Temple and Schur bounds for Fe₅ as a four-armed star

All 5 sites are Fe³⁺ (s = 5/2). H = Σ J Sᵢ·Sⱼ over 4 bonds (model values, cm⁻¹):
J = 35 on 1–2
J = 30 on 1–3, 1–5
J = 20 on 1–4
Bound E(S), the lowest energy of total spin S, and find the ground state's spin.

Bounds are rounded outwards (lower ones down, upper ones up), and the squared elements w and the terms of Schur's sum are rounded up. Errors and differences come from the printed numbers.

With S(…) summing spins, H is H₀ = 30 S₁·S(2,3,4,5) plus V = 5 S₁·S₂ − 10 S₁·S₄. If S(2,5), S(2,4,5) and S(2,3,4,5) have spins a, b and c, H₀ has Kambe's levels ε = −15 c(c+1) + 15 S(S+1) − 131.25. Piece by piece,
  5 S₁·S₂ ≥ −5×(5/2)×(5/2 + 1) = −43.75
  −10 S₁·S₄ ≥ −10×(5/2)×(5/2) = −62.5
So V ≥ −43.75 − 62.5 = −106.25.

By Weyl, a sector's nth level is at least its nth ε − 106.25; ρ is this bound for n = 2. Its first Kambe state has ⟨H⟩ = η ≥ E, where each bond of V adds J × projection factors × the dot product of the groups it joins. V's squared elements w to other states follow from 6j symbols, and only nonzero ones are listed. Temple gives E ≥ η − Σw/(ρ − η) if η < ρ. The Schur complement gives E ≥ L if L < ρ and Σ w/(ε − 106.25 − L) ≤ η − L.

S = 15/2, 56 multiplets: (a, b, c) = (5, 15/2, 10) at ε = −825, (4, 13/2, 9) at −525, (5, 13/2, 9) at −525, (5, 15/2, 9) at −525, …
  η = −825 + 5×(1/4)×(−55/2) − 10×(1/4)×(−55/2) = −790.625, and ρ = −631.25.
  To (4, 13/2, 9) at −525: w = 5²×1575/608 < 64.77
  To (5, 13/2, 9) at −525: w = (5 + 2×10)²×525/608 < 539.7
  To (5, 15/2, 9) at −525: w = (5 − 10)²×525/1216 < 10.8
  Temple: E ≥ −790.625 − 615.27/159.375 ≥ −794.49.
  Schur: L = −794.4 works, as 64.77/163.15 + 539.7/163.15 + 10.8/163.15 ≤ 0.397 + 3.308 + 0.067 = 3.772 ≤ 3.775.

S = 13/2, 79 multiplets: (a, b, c) = (4, 13/2, 9) at ε = −750, (5, 13/2, 9) at −750, (5, 15/2, 9) at −750, (3, 11/2, 8) at −480, …
  η = −750 + 5×(2/9)×(−25) − 10×(5/18)×(−25) = −2125/3, between −708.334 and −708.333. The lowest ε is degenerate, so Weyl's E ≥ −856.25 stands.

S = 11/2, 100 multiplets: (a, b, c) = (3, 11/2, 8) at ε = −675, (4, 11/2, 8) at −675, (5, 11/2, 8) at −675, (4, 13/2, 8) at −675, …
  η = −675 + 5×(3/16)×(−45/2) − 10×(5/16)×(−45/2) = −20025/32, between −625.782 and −625.781. The lowest ε is degenerate, so Weyl's E ≥ −781.25 stands.

Diagonalization certifies −792.83055 ≤ E(15/2) ≤ −792.83054. Errors from that upper end, relative to η − E ≈ −790.625 + 792.83054 = 2.20554, with Schur and Ritz keeping the lowest Kambe states exactly:
  Weyl: ≥ −931.25 (6276%)
  Temple: ≥ −794.49 (75%)
  1 state: ≥ −794.4 (71%), ≤ −790.625 (100%)
  4 states: ≥ −792.8374 (0.31%), ≤ −792.802 (1.3%)
  10 states: ≥ −792.83058 (<0.01%), ≤ −792.83033 (<0.01%)
Second-order perturbation theory, −790.625 − 64.77/300 − 539.7/300 − 10.8/300 ≈ −792.68, is too high by 6.8% of η − E.

For other spins Weyl gives E(9/2) ≥ −706.25 from (2, 9/2, 7), E(17/2) ≥ −676.25 from (5, 15/2, 10), E(7/2) ≥ −631.25 from (1, 7/2, 6), and no less for the rest. That leaves S = 13/2 and 15/2 open. With every sector diagonalized, E(15/2) ≤ −792.83054 and any other spin has E ≥ −739.052, so 15/2 is lowest, by at least 53.77854 cm⁻¹.